⁸⁸Sr in the f5/2–p3/2–p1/2–g9/2 shell model with pairing and quadrupole forces

⁸⁸Sr is modelled as ten protons outside an inert ⁷⁸Ni core, in the finite basis of the orbits 0f5/2, 1p3/2, 1p1/2 and 0g9/2 at ε = 0, 1.1, 2.5 and 4 MeV. They interact only through pairing of time-reversed states, with G = 0.15 MeV (so that a J = 0 pair in one orbit gains (j + ½)G), and the force −0.07 MeV·(r₁r₂/b²)² P₂(cos θ₁₂) between distinct nucleons, for oscillator orbitals of length b. Bound the ground-state energy E, the lowest of 47,722 levels.

After allowing for any numerical error, bounds are rounded outwards (lower ones down, upper ones up). Gaps come from the printed numbers, and each set of other percentages is rounded to sum to 100%, counting any unlisted rest.

Some diagonal elements of the interaction V, in MeV:
f5/2–f5/2, J = 0, 2, 4: −0.77, −0.03, 0.16
f5/2–p3/2, J = 1…4: −0.21, −0.01, 0.21, −0.06
f5/2–p1/2, J = 2, 3: −0.04, 0.20
p3/2–p3/2, J = 0, 2: −0.58, 0.17
p3/2–p1/2, J = 1, 2: 0.28, 0.06
p1/2–p1/2, J = 0: −0.15
Between J = 0 pairs in f5/2, p3/2, p1/2, g9/2, V ≈ [−0.77, −0.44, −0.60, −0.58; −0.44, −0.58, −0.61, −0.47; −0.60, −0.61, −0.15, −0.34; −0.58, −0.47, −0.34, −1.26].

Average over all determinants of (f5/2)⁶ (p3/2)⁴. Pair counts times means of the unrounded V are 15·0.035 for f5/2–f5/2, 24·0.014 for f5/2–p3/2 and 6·0.044 for p3/2–p3/2. With Σε = 4.4, this centroid gives E ≤ 5.53.

H is the sum over 45 pairs of V + (ε₁ + ε₂)/9, whose lowest eigenvalues are at least −1.877 (J = 0⁺), −0.289 (J = 2⁺), −0.111 (J = 0⁺), −0.099 (J = 2⁺) and −0.088 (J = 1⁺). So E ≥ 45·(−1.877) ≥ −84.47. By Yang's bound one pair state holds at most 10·14/(2·22) = 35/11 pairs, so filling the multiplets gives E ≥ (35/11)·(−1.877) + (175/11)·(−0.289) + (35/11)·(−0.111) + (175/11)·(−0.099) + (75/11)·(−0.088) ≥ −13.10.

Minimizing ⟨H⟩ over two-body density matrices that obey necessary conditions gives a lower bound. Coupled to good angular momentum, the matrix has 65 entries. D, Q and G require ⟨O†O⟩ ≥ 0 for O = aa, a†a† and a†a, and T1 and T2 require ⟨O†O + OO†⟩ ≥ 0 for a†a†a† and a†a†a, in blocks labelled by the rank and parity of O. Where a row's optimum clearly violates a block not yet imposed, one is named.
conditions | blocks, largest size | E ≥ | gap | violated eigenvalue | time
D | 13, 6 | −84.437 | 3929% | G(1⁺): −5.5 | 20 ms
DQ | 26, 6 | −81.397 | 3796% | G(1⁺): −4.0 | 50 ms
DG | 29, 9 | 4.988 | 7.2% | Q(2⁺): −0.048 | 90 ms
DQG | 42, 9 | 5.092 | 2.6% | T2(1/2⁻): −0.0094 | 0.1 s
+T1 | 63, 16 | 5.094 | 2.5% | T2(1/2⁻): −0.0080 | 0.2 s
+T2 | 88, 50 | 5.140 | 0.53% | – | 1 s
From above, Hartree–Fock (60 ms) gives 5.526, seniority 0 (23 states, 10 ms) gives 5.164 and diagonalization in the better parity sector (23,884 states, 0.9 s) gives 5.152. So 5.140 ≤ E ≤ 5.152 MeV, with the lower bound from the +T2 row, whose own certificate isn't printed. Gaps to that upper bound are shares of 2.28 MeV, the depth of V's lowest eigenvalue.

In the trial state, the DQG certificate's squares make up its gap of 0.060 MeV (D 52%, G 31%, Q 17%). Of its 16 G blocks, these matter most. Listed, from unrounded values, are the lowest eigenvalue at the DQ optimum, the MeV lost if the block is dropped, its squares' value in the trial state, and the main transitions in its leading square.
block | eigenvalue | loss | value | transitions
(1⁺) | −4.00 | 0.32 | 0.002 | 51% g9/2→g9/2, 37% f5/2→f5/2, 7% p3/2→p3/2
(3⁻) | −3.58 | 0.032 | 0.002 | 65% g9/2→p3/2, 35% g9/2→f5/2
(3⁺) | −4.00 | 0.030 | 0.002 | 98% g9/2→g9/2
(4⁻) | −3.58 | 0.011 | 0.003 | 72% g9/2→p1/2, 11% p1/2→g9/2, 10% g9/2→p3/2
(2⁺) | −4.00 | 0.010 | 0.01 | 68% p1/2→f5/2, 11% p3/2→f5/2, 11% p1/2→p3/2
(2⁻) | −3.58 | 0.0081 | <0.001 | 100% g9/2→f5/2

The orbits' occupations (uncertified), and the number of pairs in the fullest J = 0 state, with I the total spin:
optimum | f5/2 | p3/2 | p1/2 | g9/2 | pairs | ⟨I²⟩
DQ | 3.00 | 2.00 | 1.00 | 4.00 | 45.00 | −1068.0
DQG | 5.88 | 3.76 | 0.15 | 0.21 | 1.22 | 0.0
+T1 | 5.88 | 3.77 | 0.14 | 0.21 | 1.22 | 0.0
+T2 | 5.92 | 3.83 | 0.12 | 0.13 | 1.17 | 0.04
Hartree–Fock | 6.00 | 4.00 | 0 | 0 | 1.00 | 0
seniority 0 | 5.93 | 3.86 | 0.11 | 0.09 | 1.15 | 0
diagonalization | 5.93 | 3.85 | 0.12 | 0.11 | 1.16 | 0

The lowest level of each of these spins, with the same H, has these two lower bounds and upper bound:
I | DQG | +T2 | E ≤
0 | 5.09 | 5.14 | 5.16
2 | 5.22 | 5.34 | 7.45
4 | 5.56 | 5.87 | 7.75
6 | 6.13 | 6.71 | 8.00
8 | 6.94 | 7.88 | 9.70
10 | 8.01 | 9.37 | 10.76
Above the I = 0 level, I = 2 lies at 0.18 to 2.31, I = 4 lies at 0.71 to 2.61 and I = 6 lies at 1.55 to 2.86 MeV, and I = 8 and 10 lie above it too.